Magnetization curves of an Ising model on the honeycomb lattice, with J₁, J₃, J₄ and J₅

The infinite honeycomb lattice consists of the integer points (x, y) with x − y not divisible by 3, with metric R² = x² + xy + y². Each site has a spin σ = ±1, and H = Σ J σᵢσⱼ, counting each pair once, with couplings labelled by symmetry class.

class | R² | example | pairs per site
1 | 1 | (1,0) to (0,1) | 3/2
3 | 4 | (−1,0) to (1,0) | 3/2
4 | 7 | (−2,0) to (0,1) | 3
5 | 9 | (−2,0) to (1,0) | 3

Bound the least energy per site E₀ at each magnetization M from 0 to 1, for (J₁, J₃, J₄, J₅) = (20, −11, 3, −2) and (8, −2, 1, 1).

With spatial averages M = ⟨σ⟩ and C = ⟨σᵢσⱼ⟩, the energy per site is E = (3/2)J₁C₁ + (3/2)J₃C₃ + 3J₄C₄ + 3J₅C₅. An inequality that holds in every state of a small cluster can be averaged over all the cluster's symmetry images. That makes it a linear constraint on these moments in any configuration, periodic or not. Below, a, b, c, … are the values on a cluster's sites, in order, and brackets give the classes of their pairs. Coexisting domains of two structures attain the chord between their points (M, E). Kanamori's method proves a chord to be E₀ by writing E minus the chord as a sum of nonnegative terms.

For (20, −11, 3, −2), E = 30C₁ − (33/2)C₃ + 9C₄ − 6C₅. A search of periodic cells suggests these structures, with moments (M, C₁, C₃, C₄, C₅):
I: σ = −1 only where x − y ≡ 2 mod 3 (2-site cell); (0, −1, −1, −1, 1); E = −57/2
II: σ = −1 only at (0,1), (2,1), with periods (2,2), (−2,4) (8-site 2×2 cell); (1/2, 0, 1, 0, 0); E = −33/2
III: σ = +1 everywhere; (1, 1, 1, 1, 1); E = 33/2

On the pair a (−2,0), b (0,1) [in class 4], L₁ = ⟨(1−a)(1−b)⟩ = 1 − 2M + C₄ ≥ 0.
On the straight row a (−1,0), b (1,0), c (2,0) [bc in class 1; ab in 3; ac in 5], ⟨(b+c−a)²⟩ = 3 + 2C₁ − 2C₃ − 2C₅ ≥ 1, as the sum is odd, so L₂ = 1 + C₁ − C₃ − C₅ ≥ 0.
On a (−1,0), b (1,0), c (2,0), d (−1,1), e (0,1), f (0,2) [ad, bc, be, de, ef in 1; ae, bd, bf, ce, df in a further class 2, with R² = 3; ab, cf in 3; af, cd in 4; ac in 5], ⟨(2a−b−c+d+e+2f−1)²⟩ = 13 − 8M + 10C₁ − 8C₃ + 6C₄ − 4C₅ ≥ 1, so L₃ = 6 − 4M + 5C₁ − 4C₃ + 3C₄ − 2C₅ ≥ 0.
On a (−1,0), b (1,0), c (2,0), d (−1,1), e (0,1), add these lines, whose means follow the arrows:
  −(b + c + d + e) → −4M
  2ad + bc + be + de → 5C₁
  −2ab → −2C₃
  cd → C₄
  ce − bd → 0, in class 2
Over 2⁵ states the least sum is −4, so L₄ = 4 − 4M + 5C₁ − 2C₃ + C₄ ≥ 0.
Chord I–II is exact, as E − (24M − 57/2) = (3/2)L₁ + (15/4)L₂ + (9/8)L₃ + (33/8)L₄ ≥ 0.
On (1,0), (0,1) [in class 1], L₅ = ⟨(1−a)(1−b)⟩ = 1 − 2M + C₁ ≥ 0.
Chord II–III is exact, as E − (66M − 99/2) = 9L₁ + 6L₂ + 24L₅ + (21/2)(1 − C₃) ≥ 0.

So in a field, with energy E − hM, M = 0 for 0 < h < 24, M = 1/2 for 24 < h < 66 and M = 1 for h > 66. A linear program at fixed M also bounds E₀, starting from the range that the one-site moment leaves each term alone (Fréchet's inequalities). The table gives its bound at the M of I and II as larger clusters are admitted, and the worst gap there, relative to the 57/2 by which I beats a random arrangement with the same M, which has E = 0.

M | 0 | 1/2 | gap
each term alone (Fréchet) | −123/2 | −45/2 | 116%
plus L on ≤ 3 sites | −99/2 | −33/2 | 74%
plus L on ≤ 5 sites | −303/10 | −33/2 | 6.3%
plus L on ≤ 6 sites | −57/2 | −33/2 | 0

For (8, −2, 1, 1), E = 12C₁ − 3C₃ + 3C₄ + 3C₅. The candidates are:
I: M = 0, E = −9
IV: σ = −1 only at (0,−4), (−2,−3), (1,−3), (−1,−2), (2,−2), (−3,−1), (0,−1), (4,−1), (9,−1), (−5,0), (−2,0), (2,0), (5,0), (7,0), (10,0), (−4,1), (0,1), (3,1), (8,1), (−6,2), (−2,2), (1,2), (4,2), (6,2), (−4,3), (−1,3), (2,3), (7,3), (−3,4), (0,4), (3,4), (5,4), (−2,5), (1,5), (−1,6), (2,6), (4,6), (0,7), (1,8), (3,8), with periods (−5,10), (11,5) (90-site cell); (1/9, −7/9, −53/135, −53/135, 31/135); E = −389/45
V: σ = −1 only at (1,−9), (2,−8), (2,−5), (5,−5), (0,−4), (3,−4), (6,−4), (1,−3), (4,−3), (−1,−2), (2,−2), (6,−2), (−3,−1), (0,−1), (4,−1), (−2,0), (2,0), (5,0), (7,0), (10,0), (−4,1), (0,1), (3,1), (8,1), (11,1), (−2,2), (1,2), (4,2), (6,2), (−4,3), (−1,3), (2,3), (−3,4), (0,4), (3,4), (5,4), (−2,5), (1,5), (−1,6), (2,6), (0,7), (1,8), with periods (7,7), (−7,14) (98-site 7×7 cell); (1/7, −5/7, −11/49, −15/49, 5/49); E = −417/49
VI: σ = −1 only at (1,−3), (2,−2), (0,−1), (−2,0), (2,0), (4,0), (8,0), (−6,1), (0,1), (5,1), (−2,2), (1,2), (3,2), (−1,3), (4,3), (−3,4), (0,4), (2,4), (1,6), (1,8), with periods (5,5), (−5,10) (50-site 5×5 cell); (1/5, −3/5, 1/25, −3/25, −3/25); E = −201/25
VII: σ = −1 only at (2,−2), (0,−1), (−2,0), (2,0), (4,0), (0,1), (5,1), (−2,2), (1,2), (3,2), (−1,3), (0,4), with periods (4,4), (−4,8) (32-site 4×4 cell); (1/4, −1/2, 1/4, 0, −1/4); E = −15/2
VIII: σ = −1 only at (0,−1), (5,0), (0,1), (2,1), (1,3), (1,5), with periods (3,3), (−3,6) (18-site 3×3 cell); (1/3, −1/3, 5/9, 1/9, −1/3); E = −19/3
II: M = 1/2, E = −3
III: M = 1, E = 15

On (−2,0), (1,0), (0,1) [bc in 1; ac in 4; ab in 5], (a+b+c)² ≥ 1 gives L₆ = 1 + C₁ + C₄ + C₅ ≥ 0.
On a (0,2), b (2,0), c (1,0), d (0,1) [bc, cd, da in 1; ab in 3], one of a = b, b ≠ c, c ≠ d, d ≠ a must fail. Their failure rates obey (1 − C₃)/2 + 3(1 + C₁)/2 ≥ 1, or L₇ = 2 + 3C₁ − C₃ ≥ 0.
On a cluster of 16 sites, optimized weights (not listed), checked on all 2¹⁶ states, give L₈ = 76 − 74M + 84C₁ − 9C₃ + 39C₄ + 48C₅ ≥ 0.
Chord I–IV is not proved: E − ((16/5)M − 511/55) = (72/275)L₄ + (441/275)L₆ + (609/275)L₇ + (8/275)L₈ ≥ 0 falls 16/55 short, at moments (1/11, −9/11, −5/11, −5/11, 3/11) for which no structure was found.
Chord IV–V is not proved: E − ((148/35)M − 3613/385) = (666/1925)L₄ + (2223/1925)L₆ + (3777/1925)L₇ + (74/1925)L₈ ≥ 0 falls 104/385 short.
On a (0,−1), b (1,−1), c (3,−1), d (1,0), e (2,0), f (−1,1), g (0,1), k (2,1), l (0,2) [ab, bd, ce, de, dg, ek, fg, gl in 1; ad, af, be, bg, cd, ck, df, dk, dl, eg, fl, kl in 2; ag, bc, bf, el, gk in 3; ae, bk, bl, cg, ef in 4; ac, al, cl, fk in 5; ak, cf in a further class 6, with R² = 12], ⟨(a+b+c+d+2e−f−g+k−l−1)²⟩ = 13 − 8M + 18C₁ − 8C₃ − 2C₄ − 4C₅ ≥ 1, so L₉ = 6 − 4M + 9C₁ − 4C₃ − C₄ − 2C₅ ≥ 0.
Chord V–VI is not proved: E − ((288/35)M − 3753/385) = (141/770)L₄ + (30/77)L₆ + (144/1925)L₈ + (1887/3850)L₉ ≥ 0 falls 24/385 short.
On a (0,−2), b (2,−2), c (0,−1), d (1,−1), e (3,−1), f (−1,0), g (1,0), k (2,0), l (−1,1), m (0,1), o (2,1), p (−2,2), r (0,2), add:
  −(b + e + o + r) − 2(d + g + m) − 4(a + p) − 5(c + l) − 6(f + k) → −40M
  4(cf + fl) + 2(ac + dg + ek + gm + ko + lp) + bd + cd + lm + mr → 24C₁
  2(ab + pr) + cm + dl − (de + mo) → 4C₃
  4(al + ck + cp + kl) + 2(ag + gp) + bm + dr − (do + em) → 20C₄
  6fk + 4(ce + lo) + 3(bl + cr) + 2(am + bo + dp + er) → 28C₅
  2(ad + af + dm + fp + mp) + bg + cg + gl + gr − (eg + go) − 2(bc + eo + lr) − 3(be + or) → 0, in class 2
  4ap + 2(ak + kp) − 2br − 3(co + el) → 0, in class 6
  2(ef + fo) − 2(ae + op) → 0, in a further class 7, with R² = 13
Over 2¹³ states the least sum is −28, so L₁₀ = 7 − 10M + 6C₁ + C₃ + 5C₄ + 7C₅ ≥ 0.
Chord VI–VII is exact, as E − ((54/5)M − 51/5) = (3/5)L₄ + (3/5)L₉ + (3/5)L₁₀ ≥ 0.
On a (0,1), b (3,1), c (0,2), d (0,4) [ac in 1; cd in 3; bc in 4; ab, ad, bd in 5], ⟨(a+b+c+d−1)²⟩ = 5 − 8M + 2C₁ + 2C₃ + 2C₄ + 6C₅ ≥ 1, so L₁₁ = 2 − 4M + C₁ + C₃ + C₄ + 3C₅ ≥ 0.
Chord VII–VIII is exact, as E − (14M − 11) = 2L₄ + L₅ + L₁₁ ≥ 0.
On (−2,0), (1,0) [in class 5], L₁₂ = ⟨(1−a)(1−b)⟩ = 1 − 2M + C₅ ≥ 0.
On a (1,0), b (0,1), c (2,1), d (3,1), e (0,2), add:
  −2(a + b + d + e) → −8M
  3(ab + be) → 6C₁
  −2bc → −2C₃
  2(ad + de) → 4C₄
  2bd → 2C₅
  2ae − (ac + ce) → 0, in class 2
Over 2⁵ states the least sum is −6, so L₁₃ = 3 − 4M + 3C₁ − C₃ + 2C₄ + C₅ ≥ 0.
Chord VIII–II is exact, as E − (20M − 13) = 4L₅ + (1/3)L₉ + 2L₁₂ + (5/3)L₁₃ ≥ 0.
Chord II–III is exact, as E − (36M − 21) = 3L₁ + 12L₅ + 3L₁₂ + 3(1 − C₃) ≥ 0.
So M = 1/4 for 54/5 < h < 14, M = 1/3 for 14 < h < 20, M = 1/2 for 20 < h < 36 and M = 1 for h > 36. This leaves out the structures next to an unproved chord. At M = 0 the linear program's bound, with Fréchet's inequalities always kept, drops from −9 to −181/19 without L₆ and −29/3 without L₇. No other single L matters there.

The searches whose results were kept took 3 s.